Quantum Max Cut on the Heawood graph

On 14 qubits, hᵢⱼ = (1 − SWAPᵢⱼ)/2 projects on a singlet. Bound the top eigenvalue λ of Σ hᵢⱼ over the 21 edges 1–2, 1–6, 1–14, 2–3, 2–11, 3–4, 3–8, 4–5, 4–13, 5–6, 5–10, 6–7, 7–8, 7–12, 8–9, 9–10, 9–14, 10–11, 11–12, 12–13, 13–14.

Bounds are rounded outwards (lower ones down, upper ones up). Percentages come from the printed bounds, and the share of λ that the matching achieves is rounded down.

Any state's score bounds λ from below. A maximum cut, {1,3,5,7,9,11,13} | {2,4,6,8,10,12,14}, takes every edge, and scores 21/2 as a product state. Singlets on the matching 1–6, 2–11, 3–8, 4–13, 5–10, 7–12, 9–14 leave 1/4 on the other edges, and score 7 + 14/4 = 10.5.

From above, a star of d edges has Σh ≤ (d+1)/2, so the positive parts of 2⟨h⟩ − 1 form a fractional matching. Its dual, yᵢ + yⱼ ≥ 1 with y = 1 on {1,3,5,7,9,11,13} (0 elsewhere), gives λ ≤ (21 + 7)/2 = 14.

Squares of Hermitian operators are nonnegative, and expand by h² = h and {hᵢⱼ, hᵢₖ} = (hᵢⱼ + hᵢₖ − hⱼₖ)/2. Images are under the 336 symmetries generated by (5 13)(6 14)(7 9)(10 12), (1 2)(3 6)(4 5)(7 8)(9 12)(10 13)(11 14) and (1 6 5 4 3 2)(7 10 13 8 11 14)(9 12).
  (2 − (h₁,₂ + h₁,₆ + h₁,₁₄))² = 4 − 2(h₁,₂ + h₁,₆ + h₁,₁₄) − 0.5(h₂,₆ + h₂,₁₄ + h₆,₁₄), weight 1, 14 images
The weighted sum is ≥ 0, with constant 14×4 = 56. Dropping non-edges, each coefficient of −h should reach 4:
  21 edges like 1–2: 2×2 = 4
So λ ≤ 56/4 = 14.

Diagonalization certifies 13.2089 ≤ λ ≤ 13.2090. Measured from the lower end, the stars are 6.0% off and these squares 6.0%. At level k of a hierarchy, a semidefinite program finds the best sum of squares of degree-k polynomials in Paulis or swaps:
  Pauli level 1 (3 moments): λ ≤ 21.0001, 59% off
  swap level 1 (26 moments): λ ≤ 13.4547, 1.9% off
  Pauli level 2 (26 moments): λ ≤ 13.3443, 1.0% off
  swap level 1 plus products of two edges (75 moments, 0.3 s): λ ≤ 13.2174, 0.064% off

Uncertified ⟨h⟩ at swap level 1 (in brackets, the top eigenstate), for one edge of each symmetry class: 0.64 (0.63) on 1–2.

Total spin 7 scores 0. For each lower total spin S, the top eigenvalue, and its bound from swap level 1 with ⟨hS²⟩ = S(S+1)⟨h⟩ imposed:
  S = 6, irrep [13,1], dimension 14 − 1 = 13: 3; bound 3.079
  S = 5, irrep [12,2], dimension 91 − 14 = 77: 5.732; bound 6.102
  S = 4, irrep [11,3], dimension 364 − 91 = 273: 8.164; bound 8.650
  S = 3, irrep [10,4], dimension 1001 − 364 = 637: 10.218; bound 10.572
  S = 2, irrep [9,5], dimension 2002 − 1001 = 1001: 11.724; bound 12.014
  S = 1, irrep [8,6], dimension 3003 − 2002 = 1001: 12.708; bound 12.975
  S = 0, irrep [7,7], dimension 3432 − 3003 = 429: 13.209; bound 13.455
Only S = 0 has a bound reaching λ.

By the printed squares alone, the matching achieves 10.5/14 ≥ 75.0% of λ.